The magnetization curve of the spin-½ Heisenberg J₂–J₃ chain

Each site n ∈ ℤ has a spin Sₙ of length ½ (ħ = 1), and

H = H₀ − h Sᶻ_total, with H₀ = Σₙ [Sₙ·Sₙ₊₂ + 1.5 Sₙ·Sₙ₊₃].

Bound M, the ground state's Sᶻ per site, for h ≥ 0.

Bounds on energies, M and h are rounded outwards (lower ones down, upper ones up). Widths come from the printed bounds.

Let e(h) be the ground-state energy per site. At h = 3.6, the translates of

K = 0.3 S₁·S₃ + 0.4 S₂·S₄ + 0.3 S₃·S₅ + 0.75 S₁·S₄ + 0.75 S₂·S₅ − 0.8 Sᶻ₁ − 0.85 Sᶻ₂ − 0.3 Sᶻ₃ − 0.85 Sᶻ₄ − 0.8 Sᶻ₅

add up to H. The lowest sectors of K begin at −1.018 for total Sᶻ = −½ (10 states), −1.384 for ½ (10), −(40 + √241)/40 ≈ −1.3881 for 3/2 (5) and −1.175 for 5/2 (1). So e(3.6) ≥ −1.389.

Below, L ≤ e comes in the same way from clusters of up to eleven spins, with optimized weights. These are separate certificates, which are not printed, and L(3.6) = −1.305 improves on the bound from K. A matrix-product state with ⟨H₀⟩ ≤ ε and magnetization m (both rounded safely) gives e ≤ U = ε − hm, rounded up. Reversing all spins shows that M ≥ 0 for h > 0. A ground state at h is a trial state at h′, so (h′ − h)M ≤ U(h) − L(h′), and the best h′ on each side gives the last column. A cluster certificate proves M = 0.5 for h > 4.597.

h | ε | m | U | L | proved M
0 | −0.7773 | 0 | −0.7773 | −0.848 | within ±0.088
0.4 | −0.7753 | 0.0056 | −0.7775 | −0.853 | 0 to 0.12
0.8 | −0.7521 | 0.0459 | −0.7888 | −0.869 | 0 to 0.15
1.2 | −0.7194 | 0.0786 | −0.8137 | −0.888 | 0 to 0.18
1.6 | −0.6731 | 0.1116 | −0.8516 | −0.918 | 0.002 to 0.22
2 | −0.6095 | 0.1469 | −0.9033 | −0.967 | 0.03 to 0.25
2.4 | −0.5267 | 0.1845 | −0.9695 | −1.028 | 0.06 to 0.28
2.8 | −0.4166 | 0.2268 | −1.0516 | −1.106 | 0.11 to 0.32
3.2 | −0.2717 | 0.275 | −1.1517 | −1.198 | 0.15 to 0.36
3.6 | −0.0758 | 0.3333 | −1.2756 | −1.305 | 0.21 to 0.40
4 | 0.132 | 0.3868 | −1.4152 | −1.433 | 0.27 to 0.45
4.4 | 0.3794 | 0.4457 | −1.5816 | −1.593 | 0.37 to 0.49
4.8 | 0.625 | 0.5 | −1.775 | −1.775 | 0.5

The trial magnetization rises at every step of this grid until it saturates.

At h = 2.4, the rows 1.2 and 3.6 give (−0.888 + 0.9695)/1.2 ≤ M ≤ (−0.9695 + 1.305)/1.2. That interval depends on the cluster as follows. The row S₁…S₅ beats the −1.389 of K on the same cluster, because K has simple weights in place of the optimal ones.

cluster | L(1.2) | L(3.6) | M(2.4) | width, as a part of saturation | time
S₁…S₄ | −1.295 | −1.532 | 0 to 0.47 | 94% | 0.04 s
S₁…S₅ | −1.187 | −1.377 | 0 to 0.34 | 68% | 0.05 s
S₁…S₆ | −1.185 | −1.358 | 0 to 0.33 | 66% | 0.06 s
S₁…S₇ | −0.962 | −1.337 | 0.006 to 0.31 | 61% | 0.1 s
S₁…S₈ | −0.927 | −1.33 | 0.03 to 0.31 | 56% | 0.3 s
S₁…S₉ | −0.916 | −1.321 | 0.04 to 0.30 | 52% | 0.8 s
S₁…S₁₀ | −0.904 | −1.312 | 0.05 to 0.29 | 48% | 1 s
up to 11 spins | −0.888 | −1.305 | 0.06 to 0.28 | 44% | 2 s

The rounded table can't prove an exactly flat plateau, but it limits how wide one can be. A state of magnetization M has ⟨H₀⟩ ≥ L + hM for every row of the first table. To be a ground state it must lie at or below every trial energy, which is possible only between the fields listed here for chosen values of M.

M | ⟨H₀⟩ ≥ | lowest h | highest h
0 | −0.848 | 0 | (−0.6731 + 0.848)/0.1116 ≤ 1.57
1/6 | −0.628 | (−0.628 + 0.7194)/(1/6 − 0.0786) ≥ 1.03 | (−0.2717 + 0.628)/(0.275 − 1/6) ≤ 3.29
1/4 | −0.398 | (−0.398 + 0.6095)/(0.25 − 0.1469) ≥ 2.05 | (−0.0758 + 0.398)/(0.3333 − 0.25) ≤ 3.87